The first electron miniband of a nonpolar GaN/AlGaN superlattice with three layers in 3 nm

At zero in-plane momentum, an electron's envelope u(z) has H = −(d/dz) p (d/dz) + V, with p = (38.1/m) meV nm² for a relative mass m. These model layers repeat without end:

layer | material | d (nm) | V (meV) | m
1 | Al0.5Ga0.5N | 0.5 | 850 | 0.26
2 | GaN | 1.5 | 0 | 0.2
3 | Al0.1Ga0.9N | 1 | 160 | 0.21

Enclose miniband 1 for all Bloch vectors, in meV.

All bounds are rounded outwards (lower ones down, upper ones up). Widths, gaps and percentages come from the printed bounds.

A free (Neumann) cut lets u jump, so it can only lower the levels. A hard (Dirichlet) one forces u = 0, and can only raise them. Neither leaves any dependence on the Bloch vector. Cutting all three interfaces leaves boxes with levels V + p(jπ/d)², from j = 0 if free and j = 1 if hard. Here p ≈ 146.54, 190.5, 181.43 and pπ²/d² ≈ 5785, 836, 1791. Rounded outwards, the free levels start 0, 160 and the hard ones 836, 1951.

Each level is certified by a count. A layer's solution with end values u and w gives ⟨H − E⟩ = a(u² + w²) − 2buw, where q = √(|E − V|/p), a = pq cot qd and b = pq/sin qd (hyperbolic if E < V). Adding these forms gives an exact Schur complement, a cyclic matrix in which neighbouring interfaces couple by −b (the last by +b if u is antiperiodic). So the levels below E number Σ ⌊qd/π⌋, over layers with E > V, plus that matrix's negative pivots (Wittrick–Williams).

By Floquet theory the bottom of miniband 1 is the first periodic level. At E = 146.3, with p and q unrounded in the later columns:

layer | E − V | q | qd | a | b
1 | −703.7 | 2.1914 | 1.096 | 401.9317 | 241.7230
2 | 146.3 | 0.8763 | 1.315 | 43.7463 | 172.5801
3 | −13.7 | 0.2748 | 0.275 | 185.9724 | 179.1652

From the interface before layer 1, the diagonal is 587.9041, 445.6780, 229.7187 and the corner entry −179.1652. These rounded entries have pivots 588, 346, 0.014, of the same signs as the exact ones, so the count is 0 + 0 = 0 and the bottom is above 146.3.

The top of miniband 1 is the first antiperiodic level. At E = 238.1:

layer | E − V | q | qd | a | b
1 | −611.9 | 2.0435 | 1.022 | 388.60 | 247.68
2 | 238.1 | 1.1180 | 1.677 | −22.70 | 214.18
3 | 78.1 | 0.6561 | 0.656 | 154.62 | 195.13

From the interface before layer 1, the diagonal is 543.22, 365.90, 131.92 and the corner entry 195.13. These rounded entries have pivots 543, 253, −0.15, of the same signs as the exact ones, so the count is 0 + 1 = 1 and the top is below 238.1.

Bisecting on the same count gives the levels for each choice of cut:

cut at | bottom ≥ | top ≤ | excess over the last row's width | time
every interface | 0 | 836 | 811% | –
middle of layer 1 only | 142.7 | 243.2 | 9.6% | 23 ms on average
middle of layer 2 only | 130 | 452 | 251% | –
middle of layer 3 only | 119 | 293 | 90% | –
no cut | 146.30 | 238.03 | – | 15 ms

The free cut in layer 1 loses about 3.6 at the bottom. Adding γu² just after it and subtracting γu² just before it changes nothing in the uncut crystal, but makes the bound 145.39 at γ = 28, 146.30 at γ = 56 and 142.42 at γ = 110 meV nm. These γ are chosen from the uncut crystal's edge state, as about half, once and twice its p(du/dz)/u ≈ 56.1 there.

With no cut, the bottom is also at most 146.31 and the top at least 238.02, so the width lies in [91.71, 91.73]. Miniband 2 starts in [505.50, 505.51], so the gap above lies in [267.47, 267.49].